Electrons at fillings 2/9, 2/5 and 4/5 of graphene's N = 3 Landau level, above a metal gate

Spin-polarized electrons on the infinite plane are confined to graphene's N = 3 Landau level, with ν particles per flux quantum. Lengths are in magnetic lengths ℓ, and energies in e²/ℓ. A metal plane at distance 5 gives each charge an opposite image. The pair potential is v(r) = 1/r − 1/√(r² + 100), with transform v̂(k) = 2π(1 − exp(−10k))/k. The level's form factor is F = 1 − (5/4)x + (1/4)x² − (1/96)x³, with x = k². We bound ε, the least interaction energy per particle less the uniform mean field, in this projected model.

Bounds are rounded outwards: lower ones and their terms down, and upper ones (the trial states' energies) up. Gaps and percentages come from the printed numbers.

The guiding centres Rⱼ have a structure factor s = ⟨|Σⱼ exp(ik·Rⱼ)|²⟩/N ≥ 0, averaged over angles and without the mean density's peak. Write x = k² and [f] = ∫s f exp(−x/2) dx. A particle has on average aₘ = 2ν − 2(−1)ᵐ + [Lₘ] ≥ 0 partners of relative angular momentum m, with Laguerre's Lₘ(x). The statistics make aₘ = 0 for even m. Pairs of holes can't be negative in number either, so aₘ ≥ 8 − 4/ν for odd m. With U = (1 − (5/4)x + (1/4)x² − (1/96)x³)² v̂/(4π), ε = ε₀ + [U]/2, where ε₀ = −½∫U exp(−x/2) dx = −0.26782, rounded down. Since s ≥ 0, any W ≤ U has [W] ≤ [U]. A certificate is a W whose moment the constraints bound from below. Interval arithmetic proves each inequality for all x > 0.

Those are the pair constraints. For three-fermion operators O, ⟨O†O + OO†⟩ ≥ 0 gives matrix conditions on the same unknowns. T2 is for a pair with odd m and a hole with angular momentum j about it, up to some m + j. Its diagonal is aₘ/4 + [ψ] ≥ 1, where ψ = 2(i!/(i + l)!) xˡ Lᵢ⁽ˡ⁾(x)² exp(−x/2), i = min(m, j) and l = |m − j|. T1 is for three particles, up to some total angular momentum, and starts with 3a₁ + a₃ ≥ 16 − 16/(3ν).

ν = 2/9.
W = 0.0715L₀ + 0.0274L₂ + 0.0193L₃ + 0.0381L₄ + 0.0359L₅ + 0.0193L₆ + 0.0042L₇ = 0.2157 − 0.5898x + 1.0506x²/2 − 1.0637x³/6 + 0.6541x⁴/24 − 0.2399x⁵/120 + 0.0487x⁶/720 − 0.0042x⁷/5040 ≤ U

x | 0.5 | 1.1 | 2 | 4.5 | 7 | 10.3 | 15
U | 0.1344 | 0.0036 | 0.1203 | 0.0617 | 0.1624 | 1.661 | 1.443
W | 0.0316 | 0.0034 | 0.0953 | 0.0614 | 0.1272 | 1.653 | 0.9214

So [W] = 0.1938 − 0.4314ν + 0.0193a₃ + 0.0359a₅ + 0.0042a₇, and ε ≥ −0.26782 + 0.04896 = −0.21886.

ν = 2/5. Use T2 for m = 1 and j = 1, with ψ = 2(1 − x)² exp(−x/2). The optimum with pair constraints alone violates it, with a₁/4 + [ψ] = 0.794.
W = 0.0369L₀ + 0.010375L₁ + 0.0151L₂ + 0.0224L₄ + 0.0254L₅ + 0.0139L₆ + 0.0019L₇ + 0.0415ψ = 0.125975 − 0.353875x + 0.6519x²/2 − 0.6881x³/6 + 0.4244x⁴/24 − 0.1487x⁵/120 + 0.0272x⁶/720 − 0.0019x⁷/5040 + 0.0415ψ ≤ U

x | 0.5 | 1 | 2 | 5.3 | 7 | 12.1
U | 0.1344 | 0.0001 | 0.1203 | 0.0051 | 0.1624 | 2.327
W | 0.0334 | −0.0002 | 0.0807 | 0.0050 | 0.1393 | 2.319

So [W] = 0.14275 − 0.25195ν + 0.0254a₅ + 0.0019a₇ + 0.0415(a₁/4 + [ψ] − 1), and ε ≥ −0.26782 + 0.02098 = −0.24684.

ν = 4/5.
W = 0.0727L₀ + 0.0275L₂ + 0.0198L₃ + 0.0387L₄ + 0.0366L₅ + 0.0198L₆ + 0.0044L₇ = 0.2195 − 0.6018x + 1.0745x²/2 − 1.0906x³/6 + 0.6727x⁴/24 − 0.2478x⁵/120 + 0.0506x⁶/720 − 0.0044x⁷/5040 ≤ U

x | 0.5 | 1.1 | 2 | 4.3 | 7 | 10.1 | 15
U | 0.1344 | 0.0036 | 0.1203 | 0.0813 | 0.1624 | 1.556 | 1.443
W | 0.0319 | 0.0035 | 0.0975 | 0.0812 | 0.1269 | 1.552 | 0.8233

So [W] = 0.027 + 0.0198(a₃ − 3) + 0.0366(a₅ − 3) + 0.0044(a₇ − 3), and ε ≥ −0.26782 + 0.01350 = −0.25432.

Upper bounds come from Hartree–Fock states. Uniform occupation gives νε₀, and each density wave adds its direct energy less its exchange. One crystal that converged poorly is left out.

State | ν = 2/9 | ν = 2/5 | ν = 4/5
uniform occupation | −0.0595 | −0.1071 | −0.2142
stripes | −0.1745 (period 6.5) | −0.2094 (period 6.6) | −0.2429 (period 6.5)
triangular Wigner crystal | −0.1718 | −0.1772 | −0.2448 (of holes)
triangular crystal of 2-particle bubbles | −0.1943 | −0.1971 | −0.2474 (of holes)
triangular crystal of 3-particle bubbles | −0.1628 | −0.2131 | −0.2371 (of holes)
triangular crystal of 4-particle bubbles | −0.1113 | −0.2076 | –
triangular crystal of 5-particle bubbles | – | −0.1921 | –

Optimized lower bounds follow, first from the pair constraints up to a given m, and last with one group of them left out.

Constraints | ν = 2/9 | ν = 2/5 | ν = 4/5 | Time
s ≥ 0 alone | −0.2679 | −0.2679 | −0.2679 | –
m ≤ 1 | −0.2679 | −0.2679 | −0.2679 | 0.1 s
m ≤ 3 | −0.2679 | −0.2679 | −0.2679 | 0.1 s
m ≤ 5 | −0.2516 | −0.2617 | −0.2633 | 0.06 s
m ≤ 7 | −0.2186 | −0.2498 | −0.2543 | 0.1 s
m ≤ 11 | −0.2163 | −0.2484 | −0.2537 | 0.1 s
m ≤ 15 | −0.2161 | −0.2483 | −0.2536 | 0.1 s
m ≤ 19 | −0.2160 | −0.2483 | −0.2536 | 0.2 s
pairs and T1 to 15 | −0.2160 | −0.2428 | −0.2536 | 0.3 s
pairs and T2 to 4 | −0.2160 | −0.2462 | −0.2536 | 0.2 s
pairs and T2 to 10 | −0.2153 | −0.2380 | −0.2534 | 0.8 s
pairs and T1 to 15 and T2 to 16 | −0.2144 | −0.2350 | −0.2532 | 1.5 s
m ≤ 19 without the statistics' zeros | −0.2163 | −0.2496 | −0.2536 | –
m ≤ 19 without aₘ ≥ 0 | −0.2662 | −0.2666 | −0.2536 | –
m ≤ 19 without hole pairs | – | – | −0.2674 | –

With gaps relative to the best trial state's gain over uniform occupation:
At ν = 2/9, −0.2144 ≤ ε ≤ −0.1943 (15%); T1 and T2 close 7.4% of the gap that pairs leave.
At ν = 2/5, −0.2350 ≤ ε ≤ −0.2131 (21%); T1 and T2 close 38% of the gap that pairs leave.
At ν = 4/5, −0.2532 ≤ ε ≤ −0.2474 (17%); T1 and T2 close 6.5% of the gap that pairs leave.

The first amplitudes at the relaxations' optima are uncertified, and 0 means under 0.0005.

m | 1 | 3 | 5 | 7
pseudopotential Vₘ | 0.256 | 0.220 | 0.195 | 0.129
ν = 2/9: aₘ with pair constraints | 0.61 | 0 | 0 | 0
with T1 and T2 | 0.58 | 0 | 0 | 0
in the best trial state | 1.00 | 0.02 | 0.12 | 0.41
ν = 2/5: aₘ with pair constraints | 2.00 | 0.18 | 0 | 1.96
with T1 and T2 | 1.60 | 0.82 | 0.22 | 2.25
in the best trial state | 1.54 | 0.87 | 1.00 | 1.50
ν = 4/5: aₘ with pair constraints | 3.11 | 3.00 | 3.00 | 3.00
with T1 and T2 | 3.10 | 3.00 | 3.00 | 3.00
in the best trial state | 3.25 | 3.00 | 3.01 | 3.05